H₅⁴⁺ as an irregular cluster: a lower bound from the local energy of a combination of Slater functions

An electron moves around these fixed nuclei, with positions (x, y, z) in bohr:
  1: charge 1 at (−0.1, 0.1, −0.7)
  2: charge 1 at (1.6, 0.1, −0.2)
  3: charge 1 at (−0.2, −1, 0.2)
  4: charge 1 at (0.1, 0.4, 0.8)
  5: charge 1 at (−1.3, 0.4, −0.1)
E is the ground-state energy. In atomic units, without the constant repulsion between the nuclei, H = −∇²/2 + V, where V is the sum over the nuclei of −(charge)/(distance from the nucleus). Write Δ for ∇².
A variational calculation with many Gaussians gives E ≈ −3.3184 (computed). The task is to prove a lower bound without a basis set.

Terms that are alike share a coefficient, and are written as sums:
  Σ is over all the nuclei
  Σ_B is over nucleus 2
  Σ_D is over nucleus 4
  Σ_F is over nucleus 5
  Σ_K is over the pair (1, 5), 1.4 apart
  Σ_L is over the pair (1, 3), 1.4 apart
  Σ_M is over the pair (1, 4), 1.5 apart
  Σ_N is over the pair (3, 4), 1.6 apart
  Σ_O is over the pair (4, 5), 1.7 apart
  Σ_P is over the pair (1, 2), 1.8 apart
  Σ_U is over the triple (1, 3, 5)
Inside a sum, a, b and d are the electron's distances from the first, second and third nucleus. So |∇a| = 1 and Δa = 2/a, and c = ∇a·∇b is the cosine of the angle between the directions to the two nuclei. Also r² = x² + y² + z².

For a positive function P, which may have cusps but no kink across a surface, the local energy of φ = P is
  W = Hφ/φ = V − ΔP/(2P).
For any state ψ, integration by parts gives ⟨ψ|H − W|ψ⟩ = ∫|∇ψ − ψ∇φ/φ|²/2 ≥ 0, so E ≥ inf W (Barta's inequality). If P is a linear combination of fixed functions, W ≥ a given bound is one linear constraint on the coefficients for each point, so the best bound comes from linear programs, and needs no integrals. Only a few constraints are active. Adding a multiple of f to P changes W at the rate ((V − W)f − Δf/2)/P. The sum of these rates, weighted by the active constraints' Lagrange multipliers, is the rate at which the best bound starts to change, so it gives the coefficient's sign. The exception is an f that outgrows P far away, as a negative coefficient would then make P negative. Limits are for ε → 0⁺. Where W diverges, the constraint is that its leading coefficient is not negative, and the rates are those of that coefficient. The rates use the printed coefficients. Multipliers and optimized values are only computed. The multipliers add up to 1, apart from those where W diverges, and negligible ones are left out. “Proved” means that P > 0 and W ≥ the bound were verified for all configurations by interval arithmetic on boxes, with 1/r as a coordinate far away, and with each pole bounded through its coefficient. Proved bounds are rounded down, and the gaps and their percentages come from the bounds and E as printed.

Far away, W tends to −k²/2 if P falls off as exp(−kr), so the bound can only approach E if k ≤ √(−2E) ≈ 2.58. Start with equal orbitals on all the nuclei, P = Σ(exp(−2.1a)). At a nucleus, W has a pole with coefficient 2.1/P minus the charge. For one nucleus of each kind:
  nucleus 1: P ≈ 1.169, coefficient 0.796
  nucleus 2: P ≈ 1.059, coefficient 0.983
  nucleus 3: P ≈ 1.122, coefficient 0.872
  nucleus 4: P ≈ 1.129, coefficient 0.860
  nucleus 5: P ≈ 1.111, coefficient 0.890
No pole is negative, and E ≥ −4.73 is proved, which leaves a gap of 1.4 to the computed E. W is lowest at (−0.2, −0.1, 0.1), 0.83 from nucleus 1, which is constraint (1).

Each new term comes from a scan of simple ones, with exponents and constants sized from the variational calculation. Every candidate in turn is added, with all the coefficients roughly optimized, and is set aside if that fails or makes them very large. One of the rest is picked by how close its bound comes to the computed E, with a penalty for a long formula. The other candidates shown are sampled afterwards, favouring those that gain, but leaving out any that beat it or nearly tie. Pairs of the candidates shown are tried too, though some may be skipped. A pair is kept only if it looks clearly better than those tried that include the term picked and have no tiny coefficient. The search also tries dropping a term that it added earlier. These tries are reported only when they are adopted.

Round 1. About 230 candidates are tried for a term βf, including these:
  f = Σ_B(exp(−2.1a)), Δf = Σ_B((4.41 − 4.2/a) exp(−2.1a)).
  f = Σ_M(exp(−1.05a − 1.05b)), Δf = Σ_M((−2.1/a − 2.1/b + 2.205(1 + c)) exp(−1.05a − 1.05b)).
  f = Σ_P(b² exp(−2.1a)), Δf = Σ_P((6 − 4.2b²/a + 4.41b² − 8.4bc) exp(−2.1a)). It outgrows P far away, so β ≥ 0.
  f = Σ_M((a + b) exp(−1.05a − 1.05b)), Δf = Σ_M((2/a − 2.1(a + b)/a + 2/b − 2.1(a + b)/b − 4.2(1 + c) + 2.205(1 + c)(a + b)) exp(−1.05a − 1.05b)). It outgrows P far away, so β ≥ 0.
  f = Σ_L(exp(−2.1a)/(1 + b)), Δf = Σ_L((−4.2/(a(1 + b)) + 4.41/(1 + b) − 2/(b(1 + b)²) + 4.2c/(1 + b)² + 2/(1 + b)³) exp(−2.1a)).
  f = exp(−3√(3 + r²)), Δf = (9r²/(3 + r²) + 3r²/((3 + r²)√(3 + r²)) − 9/√(3 + r²)) exp(−3√(3 + r²)).
  f = Σ_L(exp(−1.05a − 1.05b)/(a + b)), Δf = Σ_L((−2.1/(a(a + b)) − 2.1/(b(a + b)) + 2.205(1 + c)/(a + b) − 2/(a(a + b)²) − 2/(b(a + b)²) + 4.2(1 + c)/(a + b)² + 4(1 + c)/(a + b)³) exp(−1.05a − 1.05b)).
With all the coefficients optimized again:
  f | rate at (1) | best β | bound
  Σ_B(exp(−2.1a)) | −0.041 | −0.90 | −4.69
  Σ_M(exp(−1.05a − 1.05b)) | 0.53 | 5.1 | −4.17
  Σ_P(b² exp(−2.1a)) | 0.076 | no gain (meaning under about 1% of what is left to gain)
  Σ_M((a + b) exp(−1.05a − 1.05b)) | 0.54 | 3.3 | −4.10
  Σ_L(exp(−2.1a)/(1 + b)) | 0.15 | 3.0 | −4.62
  exp(−3√(3 + r²)) | 0.022 | 200 | −3.82
  Σ_L(exp(−1.05a − 1.05b)/(a + b)) | 0.29 | 2.0 | −4.62
Keep exp(−3√(3 + r²)), so that P = Σ(exp(−2.1a)) + β exp(−3√(3 + r²)).
With β = 200, E ≥ −3.82 is proved, which leaves a gap of 0.50.
At the optimum, the active constraint is:
  (1) (−0.87, 0.23, −0.26), 0.49 from nucleus 5: multiplier 1

Round 2. About 230 candidates are tried for a term γf, including these:
  f = Σ_K((b − a) exp(−2.1b)), Δf = Σ_K((−2/a + 2/b − 4.2(b − a)/b + 4.2(c − 1) + 4.41(b − a)) exp(−2.1b)).
  f = Σ_M(exp(−1.05a − 2.1b)), Δf = Σ_M((−2.1/a − 4.2/b + 1.1025(5 + 4c)) exp(−1.05a − 2.1b)).
  f = Σ_K((a + b)² exp(−1.05a − 1.05b)), Δf = Σ_K((4(a + b)/a − 2.1(a + b)²/a + 4(a + b)/b − 2.1(a + b)²/b + 4(1 + c) − 8.4(1 + c)(a + b) + 2.205(1 + c)(a + b)²) exp(−1.05a − 1.05b)). It outgrows P far away, so γ ≥ 0.
  f = Σ_U(exp(−0.7a − 0.7b − 0.7d)).
With all the coefficients optimized again:
  f | rate at (1) | best γ | bound
  Σ_K((b − a) exp(−2.1b)) | 0.87 | 0.28 | −3.67
  Σ_M(exp(−1.05a − 2.1b)) | −0.027 | −0.47 | −3.81
  Σ_K((a + b)² exp(−1.05a − 1.05b)) | −0.90 | no gain
  Σ_U(exp(−0.7a − 0.7b − 0.7d)) | 0.17 | 1.4 | −3.63
Keep Σ_U(exp(−0.7a − 0.7b − 0.7d)), so that P = Σ(exp(−2.1a)) + β exp(−3√(3 + r²)) + γ Σ_U(exp(−0.7a − 0.7b − 0.7d)).
With γ = 1.4 and β = 150, E ≥ −3.64 is proved, which leaves a gap of 0.32.
At the optimum, the active constraints are:
  (1) (−0.8, 0.4, 0.2), 0.58 from nucleus 5: multiplier 0.61
  (2) (−0.04, 0.24, 0.54), 0.34 from nucleus 4: multiplier 0.39

Round 3. About 230 candidates are tried for a term δf, including these:
  f = Σ_N(a² exp(−2.1b)), Δf = Σ_N((6 − 4.2a²/b + 4.41a² − 8.4ac) exp(−2.1b)). It outgrows P far away, so δ ≥ 0.
  f = Σ_K((b² − a²) exp(−3b)), Δf = Σ_K((6a²/b − 18b − 9a² + 12ac + 9b²) exp(−3b)).
  f = Σ_F(a exp(−2.1a)), Δf = Σ_F((2/a − 8.4 + 4.41a) exp(−2.1a)). It outgrows P far away, so δ ≥ 0.
  f = Σ_D(exp(−2.1a)/(3 + a)), Δf = Σ_D((−4.2/(a(3 + a)) + 4.41/(3 + a) − 2/(a(3 + a)²) + 4.2/(3 + a)² + 2/(3 + a)³) exp(−2.1a)).
  f = Σ_O(exp(−2.1a − 1.05b)), Δf = Σ_O((−4.2/a − 2.1/b + 1.1025(5 + 4c)) exp(−2.1a − 1.05b)).
  f = Σ_O(exp(−1.5a − 1.5b)), Δf = Σ_O((−3/a − 3/b + 4.5 + 4.5c) exp(−1.5a − 1.5b)).
With all the coefficients optimized again:
  f | rates at (1), (2) | weighted sum | best δ | bound
  Σ_N(a² exp(−2.1b)) | −0.35, −1.3 | −0.72 | no gain
  Σ_K((b² − a²) exp(−3b)) | 0.74, 0.028 | 0.46 | 0.15 | −3.59
  Σ_F(a exp(−2.1a)) | 0.18, −0.098 | 0.072 | 0.15 | −3.63
  Σ_D(exp(−2.1a)/(3 + a)) | −0.036, 0.21 | 0.060 | 0.33 | −3.62
  Σ_O(exp(−2.1a − 1.05b)) | 0.12, 0.28 | 0.18 | 0.20 | −3.60
  Σ_O(exp(−1.5a − 1.5b)) | 0.23, 0.13 | 0.19 | 0.35 | −3.60
Keep Σ_K((b² − a²) exp(−3b)), so that P = Σ(exp(−2.1a)) + β exp(−3√(3 + r²)) + γ Σ_U(exp(−0.7a − 0.7b − 0.7d)) + δ Σ_K((b² − a²) exp(−3b)).
With δ = 0.15, γ = 0.8 and β = 150, E ≥ −3.6 is proved, which leaves a gap of 0.28.
The search went further, and tried other values of k, but those steps are left out, as each gained little or was not proved.

In all, P = Σ(exp(−2.1a)) + 150 exp(−3√(3 + r²)) + 0.8 Σ_U(exp(−0.7a − 0.7b − 0.7d)) + 0.15 Σ_K((b² − a²) exp(−3b))
gives E ≥ −3.6. The gap is 8.5% of the binding energy, −E.